Raising a lower bound with batches of operators: two empty orbitals and four lone pairs of thioketene with its C2–S bond stretched to 3.25 Å

Thioketene (C₂H₂S, SMILES C=C=S, with its heavy atoms numbered from the left), with its C2–S bond stretched from 1.56 to 3.25 Å. It lies in the yz plane. We keep 8 electrons in 6 localized RHF/def2-SVP orbitals, and freeze the other 22. Filled in the mean field: 1 = s(S), 2 = sp(C2), 3 = py(S), 4 = px(S). Empty: 5 = py(C2), 6 = pz(S).

Let a_p and b_p remove an up and a down electron from orbital p, and E_pq = a_p†a_q + b_p†b_q. Then H = Σ h_pq E_pq + ½ Σ (pq|rs) (E_pq E_rs − δ_qr E_ps) is defined by these rounded integrals, with h_pq = h_qp and (pq|rs) = (qp|rs) = (rs|pq). Any others are set to zero. That can drop small repulsion integrals. With that and the rounding, this H is only a model of the active space. Energies are in millihartree.
h11 = −3444, h22 = −2259, h33 = −2879, h44 = −2879, h55 = −1795, h66 = −2907, h12 = −17, h16 = −74, h26 = −91, h35 = 26
(11|11) = 523, (11|22) = 189, (11|33) = 477, (11|44) = 477, (11|55) = 159, (11|66) = 476, (22|22) = 623, (22|33) = 184, (22|44) = 184, (22|55) = 543, (22|66) = 213, (33|33) = 476, (33|44) = 423, (33|55) = 157, (33|66) = 422, (44|44) = 476, (44|55) = 156, (44|66) = 422, (55|55) = 609, (55|66) = 177, (66|66) = 474
(13|13) = 105, (14|14) = 105, (16|16) = 103, (25|25) = 82, (26|26) = 14, (34|34) = 27, (36|36) = 27, (46|46) = 27, (56|56) = 2
(11|26) = 31, (11|35) = −9, (22|16) = 36, (22|26) = −60, (22|35) = 8, (33|16) = 2, (33|26) = 26, (33|35) = −10, (44|16) = 2, (44|26) = 26, (44|35) = −8, (55|16) = 26, (55|26) = −55, (55|35) = 9, (66|16) = 4, (66|26) = 29, (66|35) = −7
(12|16) = 10, (13|15) = −3, (13|25) = 4, (23|25) = 3, (23|36) = 3, (24|46) = 3, (25|36) = 2, (25|56) = −12, (26|35) = −2

E₀ is the lowest energy of this finite-basis H for 8 electrons with total spin 0. ⟨H⟩ is linear in the moments γ_pq = ⟨E_pq⟩ and Γ(pq|rs) = ⟨E_pq E_rs⟩ − δ_qr γ_ps, the spin-free one- and two-electron reduced density matrices (RDMs). As H is real, we can take the state to be real, with γ_pq = γ_qp and Γ(pq|rs) = Γ(rs|pq) = Γ(qp|sr). Minimizing ⟨H⟩ over all values of the moments that meet a chosen set of necessary conditions is a semidefinite program, and gives a lower bound (the variational 2-RDM method, or bootstrap).

Our operators are the excitations E_pq, the triplet excitations M_pq = √6 b_p†a_q, the singlet pairs S_pq = b_q a_p + b_p a_q, the triplet pairs T_pq = √6 a_q a_p, the hole pairs S† and T†, and c_p = √2 a_p and c†. The square roots only clear fractions. Averaging a state over all directions of its spin leaves γ and Γ unchanged, so we always do so, for trial states too. Then γ and Γ determine the averages of our operators' products.

The N-representability conditions that we impose are:
- Sum rules, two for the number of electrons and one for the total spin: Σ γ_pp = 8, Σ_r Γ(pq|rr) = 7γ_pq and Σ_r Γ(pr|rq) = −2γ_pq.
- Box bounds: 0 ≤ γ_pp ≤ 2, 0 ≤ Γ(pp|qq) ≤ 4, and any other γ is within ±1 and Γ within ±2.
- ⟨A†A⟩ ≥ 0 for each single operator A above.
- The square O†O has ⟨O†O⟩ ≥ 0 for every real combination O of the operators in a chosen basis, so that their moment matrix ⟨A†B⟩ is positive semidefinite. It has a block for each type of operator, and the constant 1 counts as type E. Complete blocks give the P (S, T), Q (S†, T†) and G (E, M) conditions.

This H is small enough to diagonalize, so we do that first. To make a trial state, we take the main kets of the exact lowest state, and optimize and round their amplitudes. This trial state, which we don't normalize, gives an upper bound. In its kets, pq creates the singlet pair a_p†b_q† + a_q†b_p†, and pp creates a_p†b_p†.
ψ = 100|11 22 33 44⟩ − 32|11 22 33 66⟩ − 32|11 22 44 66⟩ − 14|11 33 44 55⟩ + 5|11 33 55 66⟩ + 5|11 44 55 66⟩ − 4|22 33 44 66⟩ + 2|11 26 35 44⟩ + |11 22 35 44⟩ + |11 26 33 55⟩ + |11 26 44 55⟩ − |11 33 44 66⟩
Its energy is U ≈ −13594.749, and its correlation energy, counted from its first ket, is 33. The orbitals hold 2.00, 1.96, 1.83, 1.83, 0.04 and 0.34 electrons. By the gap we mean U minus the lower bound, and by a gain or loss a rise or fall of the lower bound. We also solve with complete blocks beforehand, and use that bound and E₀ to judge our progress and decide when to stop.

We start with these operators in the basis:
Complete blocks: S†, T†
The bound is then −14043.

For a large molecule, one solve for each operator is too slow, so here we add batches of up to 7. A candidate is an operator or small group that would give its block a negative eigenvalue at the minimizer, and its square is that of the lowest eigenvector. In each round we shortlist up to 80 candidates, by cheap estimates that use ψ. Choices are made before rounding, and ties or very near ties are broken arbitrarily. Gains, losses and computed bounds follow from the rounded gaps, so a very small gain or loss shows as zero. Moments, matrix entries, weights and other diagnostics are each rounded from unrounded values, so they can disagree in the last digits, or show as zero when small. Numbers are computed in floating point unless they are called proved. Proved bounds are rounded outwards, and the windows between them come from the printed numbers, as do percentages. By the minimizer we mean the optimal moments, taken near their analytic centre if they aren't unique.

If a square averages to −v at the minimizer, forcing it up to zero should raise the bound by about kv²/2, where k is its stiffness. A new operator often gains more than that, since it allows other squares too. One extra solve gives the stiffness of every square: 1/k = gᵀ(∇²Φ)⁻¹g, where g is the gradient of that average with respect to the independent moments, and Φ = −μ Σ log det is the interior-point solver's barrier, summed over the blocks and scalar inequalities, at the central path's point with μ = gap/200.

Candidates can overlap, if they push the minimizer the same way. With C_ij = g_iᵀ(∇²Φ)⁻¹g_j, the overlap of two is C_ij/√(C_ii C_jj), and a batch's joint estimate is the maximum of w·v − wᵀCw/2 over weights w ≥ 0. We fill batches in several ways: by violation per operator, by estimate per operator, by whatever adds most to the joint estimate per operator, and by estimate within each of the two most promising blocks, if that gives a full batch that is new. To offset the factors √6, we divide the violations in blocks M, T and T† by 3 before comparing them. We then solve again for each batch and keep the best. The gains of single candidates and pairs are shown only for comparison, and the pairs are mostly those with the lowest and highest overlaps.

The dual solution is a certificate: it writes ⟨H⟩ as the bound plus nonnegative terms, such as weighted squares. A term's slack is its value in ψ, so the slacks add up to the gap and show where the bound, or ψ, falls short. In a tight certificate, an operator's square can therefore have a large weight only if the operator nearly annihilates ψ. A certificate's split into squares isn't unique, so squares that we quote in different places can come from different splits.

Round 1. The gap is 448.
Slack in each block or other part of the certificate, leaving out any that rounds to zero: box bounds 3, single operators 4, S† 432, T† 9.
The off-diagonal moments that lower the minimizer's energy most, relative to ψ, are Γ(16|61) = −1.21 (−0.34 in ψ; coefficient 103 in ⟨H⟩, counting every term with this moment), Γ(26|55) = 0.34 (0.00 in ψ; coefficient −110 in ⟨H⟩) and Γ(22|26) = 0.26 (0.00 in ψ; coefficient −120 in ⟨H⟩).
The candidates in any of the batches:
add | lowest eigenvector of the enlarged matrix | eigenvalue −v | eigenvector's square in ψ | k | kv²/2 | gain
E22, E33 | 0.7 E33 − 0.7 E22 | −0.93 | 0.20 | 140 | 61 | 6
E22, E33, E55, E66 | 0.6 E22 − 0.5 E33 + 0.5 E55 − 0.4 E66 | −1.6 | 0.06 | 250 | 320 | 202
E25, E63 | 0.7 E63 + 0.7 E25 | −0.85 | 0.86 | 17 | 6 | 3
E32, E65 | 0.7 E65 + 0.7 E32 | −0.79 | 0.11 | 14 | 4 | 2
M35, M62 | 0.7 M35 − 0.7 M62 | −2.4 | 2.3 | 4.3 | 12 | 3
Some pairs of them:
one | other | overlap | gain from both
E22, E33 | E32, E65 | 0.22 | 6
E22, E33, E55, E66 | E25, E63 | 0.07 | 202
E22, E33, E55, E66 | E32, E65 | −0.06 | 202
E25, E63 | M35, M62 | 0.85 | 3
The batches:
filled by | candidates | sum of estimates | joint estimate | gain
most violated | E22, E33; E25, E63; M35, M62 | 79 | 72 | 8
highest estimates | E22, E33, E55, E66; M35, M62 | 332 | 320 | 202
best joint estimate | E22, E33, E55, E66; E32, E65 | 324 | 328 | 202
We keep E22, E33, E55, E66, M35 and M62. The sum E22 + E55 counts the electrons in sp(C2) and py(C2) together, and that number fluctuates much less than its parts: its variance is 0.00081 in ψ, against 0.080 for E22 alone. The new certificate has E22 in the square of E55 + 0.88 E22 − 0.79 E33 − 0.55 E66, with weight 89.

Round 2. The gap is 245.7.
Terms with most slack, taking at most one from each block: the square of S55† + 0.41 S22† + 0.35 S35† − 0.08 S26† + … with weight 26 has 91; the square of T56† − 0.86 T36† + 0.59 T25† + 0.29 T23† + … with weight 6.1 has 30.
Off the diagonal, the energy is lowered most by Γ(16|61) = −1.39 (−0.34 in ψ; coefficient 103 in ⟨H⟩), Γ(26|55) = 0.87 (0.00 in ψ; coefficient −110 in ⟨H⟩), γ26 = 0.25 (0.00 in ψ; coefficient −182 in ⟨H⟩) and Γ(22|26) = 0.33 (0.00 in ψ; coefficient −120 in ⟨H⟩).
The candidates in any of the batches:
add | eigenvector | −v | in ψ | k | kv²/2 | gain
1 | 0.6 E55 + 0.5 E22 − 0.2 E33 − 0.6 + … | −0.17 | 0.017 | 21000 | 303 | 136.1
E11 | 0.6 E55 + 0.6 E22 − 0.5 E11 − 0.2 E33 + … | −0.28 | 0.046 | 2400 | 94 | 95.9
E16 | 0.7 E16 + 0.4 E55 + 0.4 E22 − 0.4 E33 + … | −0.057 | 0.026 | 680 | 1.1 | 2.2
E26 | 0.6 E55 − 0.5 E26 + 0.4 E22 − 0.4 E33 + … | −0.60 | 0.032 | 1100 | 198 | 90.9
E35 | 0.6 E55 + 0.5 E22 − 0.5 E66 + 0.4 E35 + … | −0.34 | 0.19 | 180 | 10 | 12.3
E44 | 0.6 E44 − 0.6 E55 − 0.5 E22 + 0.3 E33 + … | −1.0 | 0.55 | 560 | 280 | 136.0
E53 | 0.6 E55 + 0.5 E22 − 0.4 E66 + 0.4 E53 + … | −0.36 | 0.43 | 120 | 7.8 | 10.1
E62 | 0.6 E55 − 0.6 E62 − 0.4 E33 + 0.3 E22 + … | −0.48 | 0.56 | 700 | 81 | 57.1
S35, S55 | 0.9 S55 + 0.4 S35 | −0.26 | 0.076 | 77 | 2.6 | 3.0
Some pairs of them:
one | other | overlap | gain from both
1 | E44 | 0.80 | 136.3
E16 | S35, S55 | −0.04 | 5.2
E35 | E53 | 0.90 | 12.4
E44 | S35, S55 | −0.39 | 140.3
The batches:
filled by | candidates | sum of estimates | joint estimate | gain
most violated | E44; E26; E62; E53; E35; E11; 1 | 973.8 | 553 | 230.5
highest estimates | 1; E44; E26; E11; E62; E35; E53 | 973.8 | 553 | 230.5
best joint estimate | 1; E26; E35; E44; S35, S55; E16 | 794.7 | 570 | 230.6
We keep the constant, E16, E26, E35, E44, S35 and S55. The sum E33 + E44 + E66 counts the electrons in py(S), px(S) and pz(S) together, and that number fluctuates much less than its parts: its variance is 0.0060 in ψ, against 0.31 for E44 alone. The new certificate has E44 in the square of E55 + 0.69 E22 − 0.29 E26 − 0.27 E66 − 0.25 E44 − 0.23 E33 − 0.4 + …, with weight 211, and its cross terms with E44 supply 30 of the coefficient 52 of Γ(26|44) in ⟨H⟩.

Round 3. The gap is 15.09.
Slack by part: single operators 0.1, E 2.6, M 0.2, S† 8.6, T† 3.6.
The candidates in any of the batches:
add | eigenvector | −v | in ψ | k | kv²/2 | gain
E25, E65 | 0.8 E65 − 0.6 E25 | −0.15 | 0.038 | 140 | 1.6 | 1.59
E36, E65 | 0.8 E65 + 0.6 E36 | −0.41 | 0.080 | 6.1 | 0.51 | 0.75
E53 | 0.8 E26 − 0.4 E55 − 0.3 E53 + 0.2 E66 + … | −0.12 | 0.15 | 67 | 0.48 | 1.05
M16 | 0.8 M35 − 0.7 M16 − 0.05 M62 | −0.019 | 0.023 | 120 | 0.02 | 0.15
M22 | 0.8 M35 + 0.6 M22 + … | −0.051 | 0.011 | 120 | 0.16 | 0.55
M25, M65 | 0.8 M65 + 0.6 M25 | −0.12 | 0.10 | 80 | 0.58 | 0.89
M33 | 0.8 M35 + 0.6 M33 − 0.05 M62 | −0.43 | 0.022 | 6.9 | 0.64 | 0.98
M36, M65 | 0.8 M65 − 0.6 M36 | −1.2 | 0.25 | 0.67 | 0.48 | 0.60
M55 | M35 + 0.1 M55 − 0.03 M62 | −0.0028 | 0.017 | 290 | <0.01 | 0.02
M66 | 0.7 M35 − 0.7 M66 + 0.04 M62 | −0.60 | 0.017 | 5.1 | 0.92 | 1.32
S22 | S55 + 0.2 S22 − 0.09 S35 | −0.088 | 0.018 | 220 | 0.85 | 1.02
S26 | 0.8 S55 − 0.6 S26 + 0.1 S35 | −0.32 | 0.15 | 10 | 0.51 | 0.61
S66 | 0.8 S35 + 0.6 S66 + 0.06 S55 | −0.66 | 0.29 | 1.4 | 0.30 | 0.47
Some pairs of them:
one | other | overlap | gain from both
E25, E65 | M25, M65 | 0.56 | 1.61
E36, E65 | M36, M65 | 0.97 | 0.75
M36, M65 | S66 | 0.98 | 0.60
S22 | S26 | −0.60 | 6.80
The batches:
filled by | candidates | sum of estimates | joint estimate | gain
most violated | S66; S26; E36, E65; M66; M36, M65 | 2.72 | 1.7 | 2.48
highest estimates | M66; S22; E25, E65; M33; S26; E53 | 5.00 | 6.3 | 9.10
best joint estimate | M66; S22; S26; E25, E65; M33; E53 | 5.00 | 6.3 | 9.10
block M only | M66; M33; M25, M65; M22; M16; M55 | 2.32 | 2.1 | 2.72
We keep E25, E53, E65, M33, M66, S22 and S26.

Round 4. The gap is 5.99.
The candidates in any of the batches:
add | eigenvector | −v | in ψ | k | kv²/2 | gain
E12 | 0.7 E12 − 0.5 E35 + 0.3 E26 + 0.2 E22 + … | −0.0091 | 0.035 | 310 | 0.01 | 0.08
E13 | 0.7 E13 − 0.6 E65 + 0.4 E25 | −0.0037 | 0.021 | 1900 | 0.01 | 0.03
E32 | 0.9 E65 − 0.3 E25 + 0.2 E32 | −0.0030 | 0.043 | 530 | <0.01 | 0.01
E36 | E65 − 0.3 E25 + 0.2 E36 | −0.0036 | 0.035 | 150 | <0.01 | 0.01
E52 | 0.7 E25 − 0.6 E65 + 0.1 E52 | −0.023 | 0.017 | 2100 | 0.56 | 0.16
E56 | 0.7 E65 − 0.7 E56 + … | −1.0 | 0.17 | 0.78 | 0.39 | 0.18
E61 | 0.9 E16 − 0.2 E35 + 0.2 E22 + 0.04 E61 + … | −0.0017 | 0.0071 | 5500 | 0.01 | 0.18
E62 | 0.7 E35 − 0.7 E26 − 0.2 E62 + 0.2 E53 + … | −0.072 | 0.11 | 57 | 0.15 | 0.54
E63 | 0.9 E25 + 0.3 E63 − 0.3 E65 | −0.15 | 0.18 | 66 | 0.74 | 1.11
M56, M65 | 0.7 M65 + 0.7 M56 | −3.1 | 0.50 | 0.087 | 0.42 | 0.17
S12 | S55 + 0.2 S22 − 0.1 S26 − 0.04 S12 + … | −0.0039 | 0.014 | 5900 | 0.04 | 0.08
S33 | 0.9 S55 − 0.2 S35 + 0.2 S22 + 0.2 S33 + … | −0.10 | 0.10 | 20 | 0.10 | 0.12
S44 | S55 + 0.2 S22 + 0.2 S44 − 0.07 S26 + … | −0.11 | 0.11 | 13 | 0.08 | 0.15
S66 | 0.7 S55 − 0.7 S66 + 0.03 S22 − 0.03 S26 + … | −2.0 | 0.32 | 0.20 | 0.40 | 0.17
Some pairs of them:
one | other | overlap | gain from both
E36 | E63 | −0.29 | 1.42
E56 | S12 | −0.01 | 0.26
E56 | S66 | 1.00 | 0.18
M56, M65 | S66 | 1.00 | 0.17
The batches:
filled by | candidates | sum of estimates | joint estimate | gain
most violated | S66; E56; M56, M65; E63; S44; S33 | 2.13 | 1.0 | 1.24
highest estimates | E63; E52; E56; S66; M56, M65; E62 | 2.66 | 1.3 | 2.63
best joint estimate | E63; E52; E62; S12; E36; E32; E56 | 1.88 | 1.5 | 2.77
block E only | E63; E52; E56; E62; E12; E13; E61 | 1.87 | 1.3 | 2.85
We keep E12, E13, E52, E56, E61, E62 and E63. To see why E25 and E52 go together, note that E25|11 33 44 55⟩ = E52|11 22 33 44⟩. These kets have amplitudes −14 and 100 in ψ, so they cancel in E25 + 0.14 E52. Its square averages to 0.0011 in ψ, against 0.041 for E25 alone. The new certificate has E52 in the square of E25 − 0.21 E65 + 0.16 E52 + 0.12 E13 + …, with weight 67, and its cross terms with E52 supply 22 of the coefficient 82 of Γ(25|25) in ⟨H⟩.

Round 5. The gap is 3.14.
Slack by part: single operators 0.06, E 1.31, M 0.02, S 0.08, S† 0.87, T† 0.80.
Terms with most slack: the square of T26† − 0.91 T12† + 0.8 T16† − 0.15 T35† with weight 5.9 has 0.6; the square of E65 − 0.95 E25 − 0.16 E52 − 0.06 E63 + … with weight 17 has 0.6; the square of S22† − 0.16 S11† + 0.16 S55† − 0.11 S44† + … with weight 42 has 0.5.
The candidates in any of the batches:
add | eigenvector | −v | in ψ | k | kv²/2 | gain
E15 | 0.8 E65 − 0.6 E15 + 0.2 E25 + 0.07 E13 + … | −0.00091 | 0.022 | 1500 | <0.01 | 0.01
E21 | 0.9 E12 + 0.2 E35 + 0.2 E22 − 0.1 E21 + … | −0.00063 | 0.0058 | 13000 | <0.01 | 0.03
E23 | 0.7 E25 + 0.7 E23 + 0.1 E52 − 0.09 E65 + … | −0.0061 | 0.020 | 1500 | 0.03 | 0.09
E31 | 0.8 E25 − 0.5 E13 + 0.2 E31 + 0.1 E52 + … | −0.0046 | 0.0032 | 3800 | 0.04 | 0.06
E32 | E65 + 0.1 E13 + 0.07 E32 − 0.07 E25 + … | −0.00066 | 0.036 | 1300 | <0.01 | 0.01
E36 | 0.6 E36 + 0.6 E65 + 0.4 E25 + 0.2 E63 + … | −0.066 | 0.016 | 27 | 0.06 | 0.13
E51 | 0.8 E25 + 0.6 E65 + 0.2 E13 − 0.011 E51 + … | −0.00025 | 0.012 | 5700 | <0.01 | 0.01
M22 | 0.7 M22 + 0.4 M66 − 0.4 M35 − 0.4 M33 + … | −0.019 | 0.0036 | 95 | 0.02 | 0.05
M25, M36, M52, M63 | 0.7 M25 − 0.7 M36 + 0.3 M63 − 0.2 M52 | −0.29 | 0.027 | 15 | 0.63 | 0.54
M53 | 0.8 M33 + 0.5 M35 − 0.3 M66 + 0.06 M53 + … | −0.019 | 0.026 | 45 | 0.01 | 0.03
M55 | 0.7 M33 + 0.6 M55 + 0.4 M35 − 0.2 M66 + … | −0.011 | 0.0032 | 83 | 0.01 | 0.04
S12 | S55 + 0.2 S22 − 0.07 S26 − 0.018 S12 + … | −0.00062 | 0.0022 | 29000 | 0.01 | 0.02
S33 | 0.9 S55 + 0.4 S35 + 0.1 S22 − 0.05 S33 + … | −0.0075 | 0.018 | 480 | 0.01 | 0.04
S66 | 0.9 S35 + 0.3 S55 + 0.2 S66 + 0.06 S26 + … | −0.026 | 0.076 | 18 | 0.01 | 0.03
Some pairs of them:
one | other | overlap | gain from both
E36 | S66 | 0.91 | 0.13
M22 | S66 | −0.10 | 0.06
M53 | M55 | 0.78 | 0.04
M55 | S66 | −0.20 | 0.05
The batches:
filled by | candidates | sum of estimates | joint estimate | gain
most violated | E36; S66; M25, M36, M52, M63; S33 | 0.71 | 0.77 | 0.77
highest estimates | M25, M36, M52, M63; E36; E31; E23 | 0.76 | 0.90 | 0.94
best joint estimate | M25, M36, M52, M63; E36; E31; S12 | 0.74 | 0.91 | 0.91
block M only | M25, M36, M52, M63; M22; M53; M55 | 0.67 | 0.65 | 0.67
block E only | E36; E31; E23; E21; E15; E32; E51 | 0.13 | 0.13 | 0.34
We keep E23, E31, E36, M25, M36, M52 and M63. Note that E13|22 33 44 66⟩ = E31|11 22 44 66⟩. These kets have amplitudes −4 and −32 in ψ, so they cancel in E13 − 0.12 E31. Its square averages to 0.000088 in ψ, against 0.0026 for E13 alone. The new certificate has E31 in the square of E13 − 0.64 E25 − 0.15 E31 + 0.1 E65 + …, with weight 31, and its cross terms with E31 supply 5.9 of the coefficient 8 of Γ(13|25) in ⟨H⟩.

Round 6. The gap is 2.202.
Terms with most slack: the square of E65 − 0.94 E25 − 0.15 E52 − 0.1 E23 + … with weight 16 has 0.6; the square of S22† + 0.15 S55† − 0.14 S11† − 0.12 S26† + … with weight 50 has 0.5.
The candidates in any of the batches:
add | eigenvector | −v | in ψ | k | kv²/2 | gain
E15 | 0.7 E15 + 0.6 E65 + 0.2 E25 + 0.1 E23 + … | −0.0012 | 0.015 | 2000 | 0.001 | 0.004
E21 | 0.6 E55 + 0.5 E22 − 0.03 E21 − 0.5 + … | −0.000035 | 0.00048 | 4500000 | 0.003 | 0.008
E32 | 0.7 E65 + 0.6 E23 − 0.4 E32 − 0.1 E56 + … | −0.025 | 0.045 | 270 | 0.084 | 0.125
M22 | 0.7 M22 + 0.5 M66 − 0.3 M35 − 0.2 M33 + … | −0.029 | 0.0024 | 94 | 0.040 | 0.153
M23 | 0.7 M36 − 0.6 M25 + 0.3 M23 − 0.3 M63 + … | −0.0039 | 0.014 | 350 | 0.003 | 0.009
M26 | 0.6 M35 − 0.6 M66 + 0.5 M33 − 0.2 M26 + … | −0.0048 | 0.014 | 49 | 0.001 | 0.004
M32 | 0.7 M25 − 0.7 M36 + 0.2 M63 + 0.08 M32 + … | −0.0022 | 0.0083 | 590 | 0.001 | 0.007
M55 | 0.6 M55 + 0.5 M33 + 0.4 M35 − 0.4 M66 + … | −0.023 | 0.0039 | 48 | 0.013 | 0.037
M56 | 0.8 M25 − 0.6 M36 + 0.2 M63 + 0.05 M56 + … | −0.0024 | 0.0066 | 870 | 0.003 | 0.010
M65 | 0.7 M36 + 0.5 M65 + 0.4 M25 − 0.2 M63 + … | −0.010 | 0.027 | 49 | 0.002 | 0.008
S12 | S55 + 0.2 S22 − 0.08 S26 − 0.012 S12 + … | −0.00026 | 0.0012 | 50000 | 0.002 | 0.005
S33, S44, S66 | 0.9 S55 + 0.2 S66 + 0.2 S22 − 0.1 S35 + … | −0.0085 | 0.011 | 37 | 0.001 | 0.005
S66 | S55 + 0.2 S22 − 0.08 S26 + 0.01 S66 + … | −0.000055 | 0.0011 | 43000 | <0.001 | 0.001
Some pairs of them:
one | other | overlap | gain from both
E15 | E21 | −0.35 | 0.023
E21 | S33, S44, S66 | −0.13 | 0.013
M23 | M32 | 0.85 | 0.010
M32 | M56 | 0.85 | 0.015
The batches:
filled by | candidates | sum of estimates | joint estimate | gain
most violated | E32; M22; M55; M65; S33, S44, S66 | 0.140 | 0.10 | 0.245
highest estimates | E32; M22; M55; M23; E21; M56; M65 | 0.148 | 0.11 | 0.291
best joint estimate | E32; M22; M56; S12; E15; E21; S66 | 0.133 | 0.12 | 0.236
block M only | M22; M55; M23; M56; M65; M32; M26 | 0.063 | 0.044 | 0.296
We keep M22, M23, M26, M32, M55, M56 and M65.

With 41 operators added, the bound is −13596.655 and the gap is 1.906. We stop here, because little is left to gain in this way.

To judge what completing one block would gain, we can add up kv²/2 over the negative eigenvectors that it would have at the last minimizer:
block | lowest eigenvalue | Σ kv²/2 | gain
E | −0.0066 | 0.016 | 0.041
M | −0.0047 | 0.015 | 0.074
S | −0.020 | 0.090 | 0.180
T | 0.0026 | 0 | 0.000
Completing every block, which gives all of P, Q and G, would leave a gap of 1.634. Adding the T1 and T2 conditions as well, ⟨O†O + OO†⟩ ≥ 0 for every cubic O, would leave 0.215.

Call an orbital full if it holds over 1.5 electrons in ψ, empty if under 0.5, and otherwise half-full. This is what the bound loses when a whole class of operators is taken out of the basis, leaving aside the constant and any linear operators:
block | takes electrons from | puts them into | operators | loss
E | full | full | 7 | 417
E | empty | full | 5 | 43.2
E | full | empty | 5 | 3.41
E | empty | empty | 4 | 407
M | full | full | 4 | 0.254
M | empty | full | 4 | 0.925
M | full | empty | 3 | 0.915
M | empty | empty | 4 | 0.260
S | full, full | – | 1 | 0.489
S | empty, full | – | 2 | 0.169
S | empty, empty | – | 1 | 0.489
S† | – | full, full | 10 | 373
S† | – | empty, full | 8 | 26.78
S† | – | empty, empty | 3 | 76.2
T† | – | full, full | 6 | 0.131
T† | – | empty, full | 8 | 0.232
T† | – | empty, empty | 1 | 0.010

The sum-of-squares certificate for the conditions that we chose, rounded to rational numbers and verified in exact arithmetic, proves E₀ ≥ −13596.656. These are some of its main squares:
weight | operator | slack
202 | E55 + 0.95 E22 − 0.29 E26 − 1.14 + … | 0.22
108 | S11† + 0.26 S33† + 0.24 S44† + 0.2 S66† + … | 0.02
55 | S22† + 0.15 S55† − 0.15 S26† + 0.06 S66† + … | 0.50
53 | E25 − 0.21 E65 + 0.15 E52 + 0.08 E36 + … | 0.13
39 | S55 + 0.15 S22 − 0.08 S26 + 0.07 S35 | 0.04
5.4 | S44† + 0.29 S66† + 0.14 S16† − 0.11 S12† + … | 0.02
The sum E22 + E55 counts the electrons in sp(C2) and py(C2) together, and that number fluctuates much less than its parts: its variance is 0.00081 in ψ, against 0.081 for E55 alone.

With the trial state, we have proved −13596.656 ≤ E₀ ≤ −13594.749, a window of 1.907, or 5.8% of ψ's correlation energy. Our earlier diagonalization gave E₀ ≈ −13594.944, so the lower bound is off by 1.712 and the upper by 0.195.